A two-dimensional donor with Rashba coupling, in a Zeeman field

In effective atomic units, H = ½p² + 2(σ_xp_y − σ_yp_x) − ½σ_z − 1/r, with Pauli matrices σ. Enclose E, the second level with J_z = L_z + σ_z/2 = 1/2, in the 2D continuum.

Bounds, including intermediate ones, are rounded outwards (lower ones down, upper ones up), and each ε up to which W ≥ 0 is proved is rounded down. Gaps and percentages come from the printed numbers.

Without the attraction, H₀ has the lowest band ½p² − √((2p_y)² + (2p_x)² + 0.5²). At its minimum the spin makes an angle with the field whose cosine is 0.125, and the energy is E₀ = −2²/2 − 0.5²/8 = −65/32.

Giving 0.125p² to the attraction puts its second level in this sector, n = 3/2, at −(2/9)/0.25. Then the band of H₀ − 0.125p² starts at −2²/1.5 − 0.75·0.5²/8 ≥ −2.6902. Together, E ≥ −3.5791.

To prove E ≥ ε, show that H − ε has at most one negative eigenvalue. For a share t of the kinetic energy, write H − ε = [t(p² + λ²)/2 − 1/r] + W. The bracket is diagonal in the Sturmians, which are Coulomb functions with the common exponent λ and ⟨1/r⟩ = 1. Its entries are tλn − 1, with n = radial nodes + |m| + ½, so only the first few are negative. If W ≥ 0, then W ≥ WP(PWP)⁻¹PW for any projector P (Aronszajn), and with P on a few Sturmians that leaves a finite matrix.

Now P takes all Sturmians with n ≤ N. The upper bound is Rayleigh–Ritz's in the same shells, with its own λ, and both are checked in interval arithmetic.
N | functions | λ | t | lower | upper | gap/binding | seconds, given λ
3/2 | 3 | 2.1 | 0.23 | −3.13 | −0.7 | 5.7 | 0.009
5/2 | 5 | 2.4 | 0.16 | −2.87 | −1.77 | 2.6 | 0.009
9/2 | 9 | 2.4 | 0.113 | −2.63 | −2.28 | 0.82 | 0.01
13/2 | 13 | 2.4 | 0.095 | −2.517 | −2.414 | 0.24 | 0.009
19/2 | 19 | 2 | 0.103 | −2.4683 | −2.4541 | 0.033 | 0.01
27/2 | 27 | 2 | 0.102 | −2.46061 | −2.45987 | 0.0017 | 0.01
39/2 | 39 | 2 | 0.102 | −2.4602353 | −2.4602281 | 1.7e-5 | 0.01
55/2 | 55 | 2 | 0.1 | −2.460232017 | −2.460232004 | 3.0e-8 | 0.01
The binding energy obeys 0.428982004 ≤ E₀ − E ≤ 0.428982017, and relative gaps use its lower end. The earlier lower bound falls short of the best upper one by 261% (shared kinetic energy).

At N = 39/2 and λ = 2, a small t leaves more Sturmians with tλn < 1, and a large t makes W ≥ 0 fail sooner:
t | 1/(tλ) | W ≥ 0 is proved up to ε = | lower
0.01 | 50.0 | −2.0712 | none found
0.03 | 16.7 | −2.1522 | −2.46041
0.06 | 8.33 | −2.2771 | −2.460250
0.102 | 4.90 | −2.4593 | −2.4602353
0.2 | 2.50 | −2.9250 | −2.926

The best Ritz function's moments (uncertified) are ⟨1/r⟩ ≈ 0.774, ⟨r⟩ ≈ 1.77, ⟨σ_xp_y − σ_yp_x⟩ ≈ −1.99 and ⟨σ_z⟩ ≈ 0.168. The weights of abs(m) = 0 and 1 are 0.5841 and 0.4159.

Other levels, bounded the same way:
sector | level | lower | upper | level − E ≥ | ≤
J_z = −1/2 | 1 | −4.89578 | −4.89577 | −2.43555 | −2.43553
J_z = 3/2 | 1 | −2.99695 | −2.99689 | −0.53672 | −0.53665
J_z = −3/2 | 1 | −2.94075 | −2.94066 | −0.48052 | −0.48042
J_z = 1/2 | 1 | −5.22702 | −5.22701 | −2.76679 | −2.76677

Varying the Zeeman field:
Zeeman field | E₀ | binding at least | at most
0 | −2 | 0.41295 | 0.41297
0.25 | −257/128 | 0.41959 | 0.41961
0.5 | −65/32 | 0.42898 | 0.42899
1 | −2.125 | 0.45665 | 0.45666
2 | −2.5 | 0.54349 | 0.54350